The vorticity at which a superconducting ring nucleates in a non-uniform field

The linearized Ginzburg–Landau operator H = (−i∇ − A)² acts on the continuum ring 1/2 < r < 1, with ∂ψ/∂r = 0 at r = 1/2 and ∂ψ/∂r = −2ψ at r = 1. The field is B = 14 − 8r², in the hole too, so A_φ = 7r − 2r³. Which angular factor e^(imφ) has the lowest level E, and what is E?

Bounds are rounded outwards (lower ones down, upper ones up). Gaps come from the printed numbers.

The enclosed flux is Φ = 7r² − 2r⁴ quanta, and sector m has the potential (m − Φ)²/r². Since 1.625 ≤ Φ ≤ 5, any m < 1 or m > 5 has a higher potential everywhere than the nearer of those two, and can't be lowest. Put r = 1/2 + ½x and call the radial function f(x). For f > 0 obeying the boundary conditions, a sector's lowest level lies within the range of Hf/f (Barta). When its numerator and denominator are expanded in x^j(1 − x)^(n − j), with n the larger degree, Hf/f is a weighted mean of the ratios of their coefficients. Numerical solutions suggest separating the sectors at 6.5.

m = 3: Hf = [−(64 + 128x + 64x²)f″ − (64 + 64x)f′ + (121 − 528x + 400x² + 472x³ − 106x⁴ − 112x⁵ + 8x⁷ + x⁸)f]/(16 + 32x + 16x²), with f′(1) = −f(1) and f′(0) = 0.
  f = 14 + 3x² − 23x³ + 21x⁴ − 6x⁵, f′ = 6x − 69x² + 84x³ − 30x⁴,
  Hf/f = (1310 + 288x + 11147x² − 14463x³ + 10177x⁴ − 11566x⁵ + 394x⁶ + 9726x⁷ − 2468x⁸ − 1692x⁹ + 491x¹⁰ + 145x¹¹ − 27x¹² − 6x¹³)/(224 + 448x + 272x² − 272x³ − 352x⁴ + 208x⁵ + 144x⁶ − 96x⁷).
The ratios are 1310/224 ≈ 5.85, 17318/3360 ≈ 5.15, 116783/23120 ≈ 5.05, 501822/96352 ≈ 5.21, 1478642/270608 ≈ 5.46, 3096977/539728 ≈ 5.74, 4693244/785456 ≈ 5.98, 5170260/844048 ≈ 6.13, 4118072/669968 ≈ 6.15, 2338820/388368 ≈ 6.02, 926240/160064 ≈ 5.79, 246912/44496 ≈ 5.55, 41280/7488 ≈ 5.51, 3456/576 ≈ 6.00, all below 6.5.

m = 1: Hf = [−(64 + 128x + 64x²)f″ − (64 + 64x)f′ + (25 + 240x + 656x² + 344x³ − 138x⁴ − 112x⁵ + 8x⁷ + x⁸)f]/(16 + 32x + 16x²).
  f = 2 − 2x² + x³, f′ = −4x + 3x²,
  Hf/f = (306 + 864x + 814x² − 343x³ − 1348x⁴ − 256x⁵ + 620x⁶ + 102x⁷ − 110x⁸ − 16x⁹ + 6x¹⁰ + x¹¹)/(32 + 64x − 48x³ + 16x⁵).
The ratios are 306/32 ≈ 9.56, 4230/416 ≈ 10.17, 26284/2400 ≈ 10.95, 96353/8112 ≈ 11.88, 229872/17856 ≈ 12.87, 371892/26896 ≈ 13.83, 413232/28320 ≈ 14.59, 313156/20880 ≈ 15.00, 157536/10592 ≈ 14.87, 49728/3536 ≈ 14.06, 8768/704 ≈ 12.45, 640/64 ≈ 10.00, all above 6.5.

m = 2: Hf = [−(64 + 128x + 64x²)f″ − (64 + 64x)f′ + (9 − 144x + 528x² + 408x³ − 122x⁴ − 112x⁵ + 8x⁷ + x⁸)f]/(16 + 32x + 16x²).
  f = 15 − 12x² + x³ + 7x⁴ − 3x⁵, f′ = −24x + 3x² + 28x³ − 15x⁴,
  Hf/f = (1671 + 2064x + 4548x² − 1423x³ − 6775x⁴ − 2283x⁵ + 6000x⁶ + 2614x⁷ − 2175x⁸ − 514x⁹ + 332x¹⁰ + 57x¹¹ − 17x¹² − 3x¹³)/(240 + 480x + 48x² − 368x³ − 48x⁴ + 192x⁵ + 16x⁶ − 48x⁷).
The ratios are 1671/240 ≈ 6.963, 23787/3600 ≈ 6.608, 159654/24528 ≈ 6.509, 662735/100480 ≈ 6.596, 1877980/276112 ≈ 6.802, 3795384/537600 ≈ 7.060, 5576040/763504 ≈ 7.303, 5988508/801664 ≈ 7.470, 4685856/623232 ≈ 7.519, 2642816/354992 ≈ 7.445, 1053504/144320 ≈ 7.300, 286272/39744 ≈ 7.203, 48896/6656 ≈ 7.346, 4096/512 ≈ 8.000, all above 6.5.

m = 4: Hf = [−(64 + 128x + 64x²)f″ − (64 + 64x)f′ + (361 − 912x + 272x² + 536x³ − 90x⁴ − 112x⁵ + 8x⁷ + x⁸)f]/(16 + 32x + 16x²).
  f = 6 + 9x² − 20x³ + 13x⁴ − 3x⁵, f′ = 18x − 60x² + 52x³ − 15x⁴,
  Hf/f = (1014 − 1248x + 11793x² − 20148x³ + 20169x⁴ − 9427x⁵ − 5258x⁶ + 6992x⁷ − 532x⁸ − 1114x⁹ + 185x¹⁰ + 84x¹¹ − 11x¹² − 3x¹³)/(96 + 192x + 240x² − 32x³ − 288x⁴ + 48x⁵ + 112x⁶ − 48x⁷).
The ratios are 1014/96 ≈ 10.56, 11934/1440 ≈ 8.29, 75909/10032 ≈ 7.57, 317211/42736 ≈ 7.42, 917754/123472 ≈ 7.43, 1898537/254208 ≈ 7.47, 2870948/382288 ≈ 7.51, 3204584/424192 ≈ 7.55, 2632056/346896 ≈ 7.59, 1566340/206432 ≈ 7.59, 656032/86912 ≈ 7.55, 183904/24528 ≈ 7.50, 31296/4160 ≈ 7.52, 2496/320 ≈ 7.80, all above 6.5.

m = 5: Hf = [−(64 + 128x + 64x²)f″ − (64 + 64x)f′ + (729 − 1296x + 144x² + 600x³ − 74x⁴ − 112x⁵ + 8x⁷ + x⁸)f]/(16 + 32x + 16x²).
  f = 1 + x² − x³, f′ = 2x − 3x²,
  Hf/f = (601 − 1296x + 1577x² − 849x³ + 1366x⁴ + 344x⁵ − 674x⁶ − 30x⁷ + 113x⁸ + 8x⁹ − 7x¹⁰ − x¹¹)/(16 + 32x + 32x² + 16x³ − 16x⁴ − 16x⁵).
The ratios are 601/16 ≈ 37.56, 5315/208 ≈ 25.55, 21672/1232 ≈ 17.59, 54189/4384 ≈ 12.36, 94156/10384 ≈ 9.07, 124104/17120 ≈ 7.25, 132304/19952 ≈ 6.63, 115012/16352 ≈ 7.03, 76512/9184 ≈ 8.33, 35008/3344 ≈ 10.47, 9536/704 ≈ 13.55, 1152/64 ≈ 18.00, all above 6.5.

So the ground state has m = 3. Polynomials fitted to flatten Hf/f about the numerical energies, checked exactly, for it and for m = 2, which lies about 1.41 higher:
degree | E ≥ | E ≤ | m = 2 level ≥ | ≤ | E's gap/splitting | seconds
3 | 3.9 | 11.3 | 6.1 | 8.1 | 5.2 | 0.02
4 | 4.3 | 7.4 | 6.4 | 8.1 | 2.2 | 0.02
6 | 5.654 | 5.745 | 7.091 | 7.126 | 0.065 | 0.02
8 | 5.691 | 5.703 | 7.10824 | 7.10890 | 0.0085 | 0.03
11 | 5.69671 | 5.69688 | 7.108550 | 7.108574 | 1.2e-4 | 0.05
15 | 5.69679689 | 5.69679731 | 7.108561907 | 7.108561953 | 3.0e-7 | 0.06

The candidate sectors' lowest levels are about 12.516 (m = 1), 7.109 (m = 2), 5.697 (m = 3), 7.711 (m = 4) and 12.455 (m = 5). The commutator bound H ≥ B would claim 6, which is false here: it omits a boundary term.

The lowest sector as B is scaled:
factor | m | lower | upper
0.3 | 1 | 4.1614 | 4.1615
0.55 | 2 | 4.8154 | 4.8155
0.85 | 2 | 5.5833 | 5.5834
1 | 3 | 5.6967 | 5.6968
1.1 | 3 | 6.0739 | 6.0740